Ground-state bootstrap of three capacitively coupled Josephson junctions

Superconducting islands 1, 2 and 3 and the ground, 0, are joined by the junctions 1–0, 2–0 (area 0.75) and 3–0. A junction of the default area, 1, has capacitance C and Josephson energy 1, in units of e²/2C. A further capacitance 0.5C joins each of 1–2 and 2–3. H = 4nᵀc⁻¹n + V, where c is the capacitance matrix in units of C, nⱼ = −i ∂/∂φⱼ counts Cooper pairs, with no cut-off, and
  V = −cos φ₁ − 0.75 cos φ₂ − cos φ₃.
Bound the ground energy E₀ on both sides.

Bounds, including derived ones, are rounded outwards (lower ones down, upper ones up). Gaps and growth factors come from the printed numbers.

Here c = [1.5, −0.5, 0; −0.5, 1.75, −0.5; 0, −0.5, 1.5], so the charging energy is (152n₁² + 96n₁n₂ + 32n₁n₃ + 144n₂² + 96n₂n₃ + 152n₃²)/51. The ground state is invariant under (φ₁, φ₂, φ₃) → (−φ₁, −φ₂, −φ₃) and (φ₁, φ₃) → (φ₃, φ₁). For an angle θ, write i[H, θ] = 2κm with [θ, m] = i, and V′ = i[m, V]. The stationarity of m sin tθ is the recursion 2κt⟨m cos tθ m⟩ = ⟨V′ sin tθ⟩ − ½κt³⟨cos tθ⟩. For instance, at t = 1:
  θ = φ₁: κ = 152/51, m = (19n₁ + 6n₂ + 2n₃)/19, V′ = (38 sin φ₁ + 9 sin φ₂ + 4 sin φ₃)/38
    ⟨m cos θ m⟩ = (1938 − 5776⟨cos φ₁⟩ − 1938⟨cos 2φ₁⟩ − 459⟨cos(φ₁ + φ₂)⟩ − 204⟨cos(φ₁ + φ₃)⟩ + 204⟨cos(φ₁ − φ₃)⟩ + 459⟨cos(φ₁ − φ₂)⟩)/23104
  θ = φ₂: κ = 48/17, m = (n₁ + 3n₂ + n₃)/3, V′ = (4 sin φ₁ + 9 sin φ₂ + 4 sin φ₃)/12
    ⟨m cos θ m⟩ = (153 − 576⟨cos φ₂⟩ − 68⟨cos(φ₁ + φ₂)⟩ + 68⟨cos(φ₁ − φ₂)⟩ − 153⟨cos 2φ₂⟩ − 68⟨cos(φ₂ + φ₃)⟩ + 68⟨cos(φ₂ − φ₃)⟩)/2304

For a real periodic F, H is the local energy ε = (H exp F)/exp F plus a positive form in the operators ∂ⱼ − ∂ⱼF. Take
  F = 0.26 cos φ₁ + 0.2 cos φ₂ + 0.26 cos φ₃
  ∂₁F = −0.26 sin φ₁
  ∂₂F = −0.2 sin φ₂
  ∂₃F = −0.26 sin φ₃
  ε = (−32888 − 28700 cos φ₁ − 23625 cos φ₂ − 28700 cos φ₃ + 12844 cos 2φ₁ + 6240 cos(φ₁ + φ₂) + 2704 cos(φ₁ + φ₃) − 2704 cos(φ₁ − φ₃) − 6240 cos(φ₁ − φ₂) + 7200 cos 2φ₂ + 6240 cos(φ₂ + φ₃) − 6240 cos(φ₂ − φ₃) + 12844 cos 2φ₃)/127500
A sum of squares proves ε ≥ −0.89, so E₀ ≥ −0.89. With more harmonics,
  F = 0.31 cos φ₁ + 0.23 cos φ₂ + 0.31 cos φ₃ − 0.01 cos 2φ₁ − 0.01 cos 2φ₂ − 0.01 cos 2φ₃
  ε = (−46264 − 7344 cos φ₁ − 11169 cos φ₂ − 7344 cos φ₃ + 3059 cos 2φ₁ + 8556 cos(φ₁ + φ₂) + 3844 cos(φ₁ + φ₃) − 3844 cos(φ₁ − φ₃) − 8556 cos(φ₁ − φ₂) − 4878 cos 2φ₂ + 8556 cos(φ₂ + φ₃) − 8556 cos(φ₂ − φ₃) + 3059 cos 2φ₃ − 2356 cos 3φ₁ − 552 cos(2φ₁ + φ₂) − 248 cos(2φ₁ + φ₃) + 248 cos(2φ₁ − φ₃) + 552 cos(2φ₁ − φ₂) − 744 cos(φ₁ + 2φ₂) − 248 cos(φ₁ + 2φ₃) + 248 cos(φ₁ − 2φ₃) + 744 cos(φ₁ − 2φ₂) − 1656 cos 3φ₂ − 744 cos(2φ₂ + φ₃) + 744 cos(2φ₂ − φ₃) − 552 cos(φ₂ + 2φ₃) + 552 cos(φ₂ − 2φ₃) − 2356 cos 3φ₃ + 76 cos 4φ₁ + 48 cos(2φ₁ + 2φ₂) + 16 cos(2φ₁ + 2φ₃) − 16 cos(2φ₁ − 2φ₃) − 48 cos(2φ₁ − 2φ₂) + 72 cos 4φ₂ + 48 cos(2φ₂ + 2φ₃) − 48 cos(2φ₂ − 2φ₃) + 76 cos 4φ₃)/127500
Now ε ≥ −0.71, so E₀ ≥ −0.71.

At level L, an operator O combines products of up to L of V's exponentials, and of up to L − 1 with one nⱼ. Every state has ⟨O†O⟩ ≥ 0, and the ground state is stationary and has ⟨O†[H, O]⟩ ≥ 0 too. The least and greatest ⟨H⟩ that they allow bound E₀, by exactly checked semidefinite duals. The gap is from the lower bound to the best trial energy, relative to the energy gained from V, −E₀ ≈ 0.419.

L | operators | lower, from ⟨O†O⟩ alone | lower | upper | gap | seconds
1 | 10 | −0.705 | −0.473 | none | 0.13 | 0.1
2 | 46 | −0.4275 | −0.41985 | 1.284 | 8.8×10⁻⁴ | 0.7
3 | 138 | −0.41964 | −0.4194840 | 0.865 | 3.3×10⁻⁶ | 26

Trial states give E₀ ≤ −0.4172 (a product state) and E₀ ≤ −0.4194826 (all |nⱼ| ≤ 9). The bootstrap's upper bound can't pass about 0.50, the ground energy with n shifted by (0.5, 0.5, 0.5), whose commutators are the same. With constraints left out at level 2:

restriction | lower | distance from the best trial energy grows by
no exponential multiplies an nⱼ | −0.4271 | ×21
only multiples of one term's angle | −0.4212 | ×4.7
⟨O†[H, O]⟩ ≥ 0 only at level 1, stationarity kept | −0.4264 | ×19
no product of two exponentials | −0.433 | ×37
no new operator uses φ₁ or φ₃ | −0.456 | ×99

The constraints bound other means too. The last two columns are uncertified.

mean of | certified at level 2, with ⟨H⟩ ≤ the trial energy | an optimum of ⟨O†O⟩ ≥ 0 at level 1 | product state
cos φ₁ | [0.3065, 0.3136] | 0.44 | 0.31
cos φ₂ | [0.251, 0.263] | 0.40 | 0.25
n₁² | [0.0493, 0.0519] | 0.063 | 0.049
n₁n₂ | [−0.00176, −0.00113] | −0.0089 | 0 within 10⁻⁴

O = 0.2 sin φ₁ − sin φ₂ + 0.2 sin φ₃ has zero mean, ⟨O[H, O]⟩ ≤ 1.516 and ⟨O²⟩ ≥ 0.512, so E₁ − E₀ ≤ 2.961 (diagonalization gives 2.710). Second-order perturbation theory gives −0.4351, which is provably too low.